A donor in an oblate valley and a magnetic field

The masses along x, y and z are 1, 1 and 0.5. In effective atomic units H = ½(p_x + A_x)² + ½(p_y + A_y)² + p_z² − 1/r, with A = 0.1(−y, x, 0) for a field B = 0.2. Enclose E, the second level with L_z = m = 0 and odd parity under z → −z, in the 3D continuum.

Bounds are rounded outwards (lower ones down, upper ones up). Gaps and percentages come from the printed numbers.

Without the attraction the spectrum starts at E₀ = 0.1, the lowest Landau level.

Lowering every inverse mass to 1 and dropping the harmonic term leaves a Coulomb level with n = 3, so E ≥ −1/(2·1·3²) ≥ −0.05556.

To prove E ≥ ε, show that H − ε has at most one negative eigenvalue. For a share t of the kinetic energy, write H − ε = [t(p² + λ²)/2 − 1/r] + W. The bracket is diagonal in the Sturmians, which are Coulomb functions with the common exponent λ and ⟨1/r⟩ = 1. Its entries are tλn − 1, with n = radial nodes + ℓ + 1, so only the first few are negative. W is a sum of squares ‖Xψ‖². Projecting each Xψ on a few Sturmians can only lower it, and leaves a finite matrix (Bazley–Fox).

Take t = 1, λ = 0.24 and ε = −0.02881, so that W = 0.005(x² + y²) + 0.5p_z² + 0.00001. Drop the last term, which is positive. Let c₁ to c₈ be ψ's coefficients on (nℓ) = 2p, 3p, 4p, 4f, 5p, 5f, 6p, 6f. The bracket is nonnegative on all others, and on these it gives
  −0.52c₁² − 0.28c₂² − 0.04c₃² − 0.04c₄² + 0.2c₅² + 0.2c₆² + 0.44c₇² + 0.44c₈².
Projected on n ≤ 4, the term in x² + y² adds
  2.170(c₁ − (3/2)c₂ + (3√10/10)c₃ − (2√10/5)c₄ − (√5/10)c₅ + (√5/5)c₆)²
  + 3.798(c₂ − (3√10/5)c₃ + (8√10/35)c₄ + (3√5/5)c₅ − (22√5/35)c₆ − (2√35/35)c₇ + (6√10/35)c₈)².
The term in p_z² adds
  0.1410(c₁ + (33/74)c₂ − (8√10/185)c₃ − 0.6154c₄ − (6√5/185)c₅ − (18√5/185)c₆)²
  + 0.1605(c₂ + (7√10/55)c₃ + (2√10/165)c₄ − (4√5/55)c₅ − (12√5/55)c₆)²
  + 0.1375(c₃ + (2/21)c₄ + (√2/2)c₅ + (4√2/21)c₆)²
  + 0.06857(c₄ + (√2/4)c₆)²
  + 0.06000(c₅)²
  + 0.06000(c₆)².
The sum has the diagonal 1.79, 8.59, 15.8, 5.54, 7.28, 8.26, 0.874, 1.56. Eliminating c₈ down to c₁ gives the pivots 1.56, 0.563, 2.42, 0.673, 2.27, 0.382, 0.015, −0.583. With only one negative pivot, E ≥ −0.02881.

Now every square is projected on n ≤ N + 1 and ℓ ≤ max ℓ + 1. The upper bound is Rayleigh–Ritz's on n ≤ N, with its own λ, and both are checked in interval arithmetic.
N | max ℓ | functions | λ | t | lower | upper | gap/binding | seconds, given λ
3 | 2 | 2 | 0.5 | 0.34 | 0.023 | 0.24 | 4.8 | 0.08
4 | 3 | 4 | 0.55 | 0.27 | 0.032 | 0.152 | 2.7 | 0.09
6 | 5 | 9 | 0.55 | 0.22 | 0.043 | 0.096 | 1.2 | 0.1
8 | 7 | 16 | 0.55 | 0.2 | 0.0491 | 0.074 | 0.56 | 0.1
11 | 10 | 30 | 0.55 | 0.18 | 0.0526 | 0.0642 | 0.26 | 0.1
15 | 14 | 56 | 0.55 | 0.18 | 0.05456 | 0.0578 | 0.072 | 0.08
21 | 18 | 108 | 0.8 | 0.1 | 0.055117 | 0.05590 | 0.017 | 0.1
29 | 22 | 198 | 1 | 0.074 | 0.055196 | 0.05540 | 0.0046 | 0.2
41 | 28 | 378 | 1.2 | 0.054 | 0.0552132 | 0.055240 | 6.0e-4 | 0.4
56 | 36 | 684 | 1.5 | 0.036 | 0.0552149 | 0.0552167 | 4.0e-5 | 1
The binding energy obeys 0.0447833 ≤ E₀ − E ≤ 0.0447851, and relative gaps use its lower end. The earlier lower bounds fall short of the best upper one by 247% (heaviest mass) and 188% (the worked projection).

At N = 29 and ε = 0.055196, W = 0.463|p_x − ip_y − 0.1i(x − iy)|² + 0.00037(x² + y²) + 0.963p_z² + 0.000404. Without the term in |p_x − ip_y − 0.1i(x − iy)|², the bound is 0.003; without x² + y², the bound is 0.0515; without p_z², the bound is −0.21.

Keeping only the lowest angular momenta, at N = 29 and the same λ, with t searched afresh:
max ℓ | its weight in ψ at N = 56 (uncertified) | lower | upper
1 | 0.2816 | −0.003 | 0.20
3 | 0.2869 | 0.021 | 0.122
5 | 0.2097 | 0.039 | 0.089
7 | 0.1164 | 0.0495 | 0.073
9 | 0.0572 | 0.0539 | 0.0641

The best Ritz function's moments (uncertified) are ⟨1/r⟩ ≈ 0.0813, ⟨x² + y²⟩ ≈ 9.59, ⟨z²⟩ ≈ 311, ⟨p_x² + p_y²⟩ ≈ 0.107 and ⟨p_z²⟩ ≈ 0.0349.

Other levels, bounded the same way:
sector | level | lower | upper | level − E ≥ | ≤
m = 0, even in z | 1 | −0.378193 | −0.378181 | −0.433410 | −0.433395
m = −1, even in z | 1 | −0.124247 | −0.124239 | −0.179464 | −0.179453
m = −1, odd in z | 1 | 0.001255 | 0.001263 | −0.053962 | −0.053951
m = 0, odd in z | 1 | −0.027138 | −0.027137 | −0.082355 | −0.082351

Varying B:
B | E₀ | binding at least | at most
0.06 | 0.03 | 0.041127 | 0.041130
0.14 | 0.07 | 0.043376 | 0.043381
0.2 | 0.1 | 0.044783 | 0.044786
0.28 | 0.14 | 0.04608 | 0.04623